An angle-dependent inverse-square term in two dimensions

(a) In polar coordinates in two dimensions, let K = −∇² + r² + V(θ)/r² with V = (1/4) cos 2θ − cos 4θ (ħ²/2m = 1). Decide whether K is bounded below among states odd in θ, and if so enclose its lowest energy E₀ there.
(b) As in (a), with V = cos 2θ − cos 4θ.

Bounds are rounded outwards (lower ones down, upper ones up). Gaps and percentages come from the rounded numbers as printed.

(a) Let Λ be the lowest level among states odd in θ of the angular operator H = −d²/dθ² + V. The radial problem has Λ/r², so by Hardy's inequality K is bounded below in this sector if Λ > 0, and not if Λ < 0. Writing ψ = f(θ) sin θ turns H into −Δ + V on f, where Δf = f″ + 2f′ cot θ, with weight sin²θ, and V gains the constant 1. With c = cos θ ∈ [−1, 1] and the constant 1 included, V = −8c⁴ + 17c²/2 − 1/4.

For real W(θ), integrating ‖f′ + Wf‖² by parts gives H = A†A + U, with A = d/dθ + W and U = V + div W − W², where div W = W′ + 2W cot θ. As A†A ≥ 0, Λ ≥ inf U, and a number lies under U if the difference can be written with no negative term. With W = (bc³ + ac) sin θ, U = b²c⁸ + (2ab − b²)c⁶ + (a² − 2ab + 6b − 8)c⁴ + (−a² + 4a − 3b + 17/2)c² − a − 1/4, and inf U is largest near a = −1.07 and b = 1.25. For W = (19c³/15 − 16c/15) sin θ,
  div W = 38c⁴/5 − 121c²/15 + 16/15 and W² = −361c⁸/225 + 323c⁶/75 − 96c⁴/25 + 256c²/225
  U = 361c⁸/225 − 323c⁶/75 + 86c⁴/25 − 317c²/450 + 49/60
  U − 77/100 = (361/225)(c⁴ − 51c²/38 + 1/6)² + 41c⁴/2700 + c²/75 + 17/8100 ≥ 0
so Λ ≥ 77/100 = 0.77.

Take f = 1 − c²/2 + c⁴/3, so that f′ = (c − 4c³/3) sin θ. Averaging over the normalized measure, ⟨cⁿ⁺²⟩/⟨cⁿ⟩ = (n + 1)/(n + 4) and odd moments vanish, so ⟨c²⟩ = 1/4, ⟨c⁴⟩ = 1/8, ⟨c⁶⟩ = 5/64, ⟨c⁸⟩ = 7/128, ⟨c¹⁰⟩ = 21/512 and ⟨c¹²⟩ = 33/1024. Then
  norm = ⟨c⁸/9 − c⁶/3 + 11c⁴/12 − c² + 1⟩ = 7/1152 − 5/192 + 11/96 − 1/4 + 1 = 973/1152
  kinetic = ⟨−16c⁸/9 + 40c⁶/9 − 11c⁴/3 + c²⟩ = −7/72 + 25/72 − 11/24 + 1/4 = 1/24
  potential = ⟨−8c¹²/9 + 65c¹⁰/18 − 367c⁸/36 + 127c⁶/8 − 803c⁴/48 + 35c²/4 − 1/4⟩ = −11/384 + 455/3072 − 2569/4608 + 635/512 − 803/384 + 35/16 − 1/4 = 5977/9216
and Λ ≤ (1/24 + 5977/9216)/(973/1152) = 6361/7784 < 0.818.

So K is bounded below in this sector. Its Friedrichs extension has E₀ = 2(1 + √Λ), which increases with Λ: E₀ ≥ 2(1 + √(77/100)) = 2 + √77/5 > 3.754 and E₀ ≤ 2(1 + √(6361/7784)) < 3.808.

So 3.754 ≤ E₀ ≤ 3.808, a gap of 1.4% of E₀ itself. Numerically (uncertified) E₀ ≈ 3.8072. On the same scale the lower bound misses it by 1.4%, and the upper by 0.021%.

(b) With c = cos θ ∈ [−1, 1] and the constant 1 included, V = −8c⁴ + 10c² − 1.

With W = (bc³ + ac) sin θ, U = b²c⁸ + (2ab − b²)c⁶ + (a² − 2ab + 6b − 8)c⁴ + (−a² + 4a − 3b + 10)c² − a − 1, and inf U is largest near a = −1.37 and b = 1.14. For W = (9c³/8 − 27c/20) sin θ,
  div W = 27c⁴/4 − 351c²/40 + 27/20 and W² = −81c⁸/64 + 1377c⁶/320 − 243c⁴/50 + 729c²/400
  U = 81c⁸/64 − 1377c⁶/320 + 361c⁴/100 − 239c²/400 + 7/20
  U − 8/25 = (c² − 1/10)²[(1 − c²)(891/320 − 81c²/64) + 19/6400] + 3c²/6400 + 1361/640000 ≥ 0
so Λ ≥ 8/25 = 0.32.

Take f = 1 − 2c²/3 + c⁴/3, so that f′ = (4c/3 − 4c³/3) sin θ. Averaging over the normalized measure, ⟨cⁿ⁺²⟩/⟨cⁿ⟩ = (n + 1)/(n + 4) and odd moments vanish, so ⟨c²⟩ = 1/4, ⟨c⁴⟩ = 1/8, ⟨c⁶⟩ = 5/64, ⟨c⁸⟩ = 7/128, ⟨c¹⁰⟩ = 21/512 and ⟨c¹²⟩ = 33/1024. Then
  norm = ⟨c⁸/9 − 4c⁶/9 + 10c⁴/9 − 4c²/3 + 1⟩ = 7/1152 − 5/144 + 5/36 − 1/3 + 1 = 895/1152
  kinetic = ⟨−16c⁸/9 + 16c⁶/3 − 16c⁴/3 + 16c²/9⟩ = −7/72 + 5/12 − 2/3 + 4/9 = 7/72
  potential = ⟨−8c¹²/9 + 14c¹⁰/3 − 121c⁸/9 + 200c⁶/9 − 202c⁴/9 + 34c²/3 − 1⟩ = −11/384 + 49/256 − 847/1152 + 125/72 − 101/36 + 17/6 − 1 = 49/256
and Λ ≤ (7/72 + 49/256)/(895/1152) = 133/358 < 0.37151.

So K is bounded below in this sector. Its Friedrichs extension has E₀ = 2(1 + √Λ), which increases with Λ: E₀ ≥ 2(1 + √(8/25)) = 2 + 4√2/5 > 3.13137 and E₀ ≤ 2(1 + √(133/358)) = 2 + √47614/179 < 3.21903.

So 3.13137 ≤ E₀ ≤ 3.21903, a gap of 2.7% of E₀ itself. Numerically (uncertified) E₀ ≈ 3.218769. On the same scale the lower bound misses it by 2.7%, and the upper by 0.0081%.